Laser alignment of CuSH at 20 GW/cm²

Treat CuSH as a rigid rotor with polarizabilities 10.32, 6.21 and 6.69 Å³ along its principal axes of inertia a, b and c (B3LYP/def2-TZVPPD), in a linearly polarized, nonresonant laser. With no angular momentum about the polarization, a state is a function of the polarization's direction n = (x, y, z) in that frame. In GHz, with L = −i n×∇ on the unit sphere, rounded rotational constants, a coupling of 0.3163 per Å³·GW/cm² and an isotropic shift dropped,

H = 288 L_x² + 5.104 L_y² + 5.015 L_z² − 26x² − 3z².

Ignoring nuclear spin, bound the ground level E, the distance δ to the lowest level that is odd under n → −n, and the alignment ⟨x²⟩. All claims are about this model, not about experiment.

Bounds, including derived ones, are rounded outwards (lower ones down, upper ones up). Percentages come from the printed numbers.

Write X = x², Y = y² and Z = z², so that X + Y + Z = 1. Since ‖(iL_x − w·yz)ψ‖² ≥ 0, L_x² ≥ w(Z − Y) − w²YZ for any real w, and cyclically for the other axes. The choices w = (0.0055, 1.5, −1.5055) give

288 L_x² ≥ 1.584(Z − Y) − 0.008712YZ,
5.104 L_y² ≥ 7.656(X − Z) − 11.484ZX,
5.015 L_z² ≥ −7.5500825(Y − X) − 11.36664920375XY,

so H ≥ U ≈ −10.794X − 9.134Y − 9.072Z − 0.009YZ − 11.484ZX − 11.367XY. A quadratic on a triangle is lowest at a corner, or at a stationary point of an edge or of the inside. The corners give −10.794, −9.134 and −9.072, and the stationary points −12.869 at (0.575, 0, 0.425) and −12.866 at (0.573, 0.427, 0). Hence E ≥ −12.87, where the potential alone gives −26.

The table shows what each square is worth, with the other w's optimized again. If the w's add to zero, U is the local energy of the exponential of a quadratic form, as in Barta's method. Slack is the distance to the best upper bound below, −11.624968943, relative to the zero-point energy 14.4.

choice | bound | slack
all three free | −12.87 | 8.6%
sum zero: (0.0055, 1.5, −1.5055) | −12.87 | 8.6%
without 288 L_x² | −12.91 | 8.9%
without 5.104 L_y² | −15.60 | 28%
without 5.015 L_z² | −15.53 | 27%

Here the third free parameter gains almost nothing over Barta's form.

From above, a constant has energy −29/3, so E ≤ −9.66, too high by 14% of the zero-point energy. To converge, keep the spherical harmonics of one parity up to degree J (Ritz's upper bound), and among the rest replace the potential by −26. That lowers H and leaves only degree J + 2 coupled, while higher degrees lie above 5.015(J + 4)(J + 5) − 26.

J (even, odd) | E | odd level | δ | time
0, 1 | [−12.8, −9.6] | [−7.07, −6.08] | [2.5, 6.8] | 10 ms
2, 3 | [−11.629, −11.598] | [−6.8541, −6.8499] | [4.743, 4.780] | 10 ms
4, 5 | [−11.624972, −11.624920] | [−6.8537334, −6.8537295] | [4.77118, 4.77125] | 10 ms
6, 7 | [−11.624968978, −11.624968943] | [−6.853733170, −6.853733154] | [4.77123, 4.77124] | 20 ms

This passes the three squares at J = 0. Without the laser δ would be 10.119, so it is now 0.47 of that. E is concave in the coefficient 26 of −x², with slope −⟨x²⟩. It is at least −11.47606 at 25.7 and −11.7745 at 26.3, and at most −11.62496 midway. So (−11.47606 + 11.62496)/0.3 ≤ ⟨x²⟩ ≤ (−11.62496 + 11.7745)/0.3, and the a axis of CuSH has 0.4963 ≤ ⟨x²⟩ ≤ 0.4985. The last Ritz state has means (0.497, 0.251, 0.252) for (X, Y, Z), uncertified.

Gaps and ratios use the printed bounds unless stated. Intermediate decimals and uncertified values are each rounded from full precision.